Entropy of a five-colour vertex model on the square lattice

Each edge of the infinite square lattice has one of the colours a, b, c, d, e. Counting the distinct colours on its four edges, a vertex has Boltzmann weight 1 with four colours; and is otherwise forbidden. Bound κ = lim Z^(1/N), where Z sums these weights on a rectangle of N vertices, with the outgoing edges free. The entropy per vertex is ln κ.

Bounds are rounded outwards (lower ones down, upper ones up). Gaps and percentages come from the printed numbers.

Let λₙ and μₙ be the growth factors of Z per row on an open strip and on a cylinder, with rows of n vertices. Building Z column by column instead uses a matrix S that is symmetric, because the weights are mirror symmetric. Rayleigh's principle for S, with half of a strip as trial vector, gives κ^(n−m) ≥ λₙ/λₘ for even m < n, and tr Sⁿ gives κⁿ ≤ μₙ for even n (Calkin–Wilf).

Each growth factor is the top eigenvalue of a transfer matrix T, in which a row stands for the n edges that lead to the next. Rows equivalent under spatial symmetry or any permutation of the states form one class. Entry (i, j) sums the weights of all rows of class j that can follow one of class i. Rows that are forbidden, or that nothing can follow, are left out.

With no vertices a row is one free edge, so λ₀ = 5.
Strip of 1, on a alone: λ₁ = 24.
Strip of 2, on aa, ab: T = [48 96; 24 84], so λ₂ = 66 + 6√73 ≈ 117.26.
Cylinder of 2, joined both ways round, on aa, ab: T = [24 24; 6 18], so μ₂ = 21 + 3√17 ≈ 33.369.
Strip of 3, on aaa, aab, aba, abc: T = [96 384 96 288; 48 264 48 288; 24 96 72 240; 24 192 80 208] maps (11, 8, 5, 6) to (6336, 4608, 2832, 3448), so 2832/5 ≤ λ₃ ≤ 4608/8. Numerically, λ₃ ≈ 574.69.
Cylinder of 3, on aaa, aab, abc: T = [24 72 96; 6 30 60; 8 60 36] has the characteristic factor x³ − 90x² − 2136x + 29952, so μ₃ ≈ 107.30.
Cylinder of 4, on aaaa, aaab, aabb, aabc, abab, abac, abcd: T = [72 288 240 576 24 96 48; 18 108 60 312 6 60 108; 30 120 144 408 6 48 60; 12 104 68 272 8 64 80; 6 24 12 96 30 96 24; 4 40 16 128 16 88 60; 2 72 20 160 4 60 98] maps (20, 9, 12, 8, 3, 4, 5) to (12216, 5346, 7182, 4848, 1842, 2356, 2950), so 2356/4 ≤ μ₄ ≤ 1842/3. Numerically, μ₄ ≈ 600.59.

Each eigenvalue lies between a Rayleigh quotient and the largest ratio (Tv)ᵢ/vᵢ of a positive vector (Collatz–Wielandt), and what follows uses those enclosures unrounded, or the exact values. The table takes the best m, and gives the least gap so far in ln κ over the entropy, Δ ≈ 1.59 per vertex. The time at n = 5 includes finding μ₅.
n | m | κ ≥ | κ ≤ | gap/Δ | time
1 | 0 | 4.8000 | – | – | <0.01 s
2 | 0 | 4.8428 | 5.7767 | 11% | <0.01 s
3 | 2 | 4.9008 | – | 10% | <0.01 s
4 | 2 | 4.9021 | 4.9505 | 0.62% | 0.01 s
5 | 4 | 4.9038 | – | 0.60% | 0.07 s
6 | 4 | 4.9039 | 4.9077 | 0.049% | 0.5 s
7 | 6 | 4.9039 | – | 0.049% | 0.6 s
8 | 6 | 4.90396 | 4.90436 | 0.0051% | 19 s

Parity matters here: μ₃^(1/3) = 4.752 is below κ.

Altogether 1.590043 ≤ ln κ ≤ 1.590125. Averaging each vertex weight independently, like Pauling, gives κ ≈ 25 × 120/625 = 4.8000, whose logarithm lies 1.3% of Δ below the lower bound.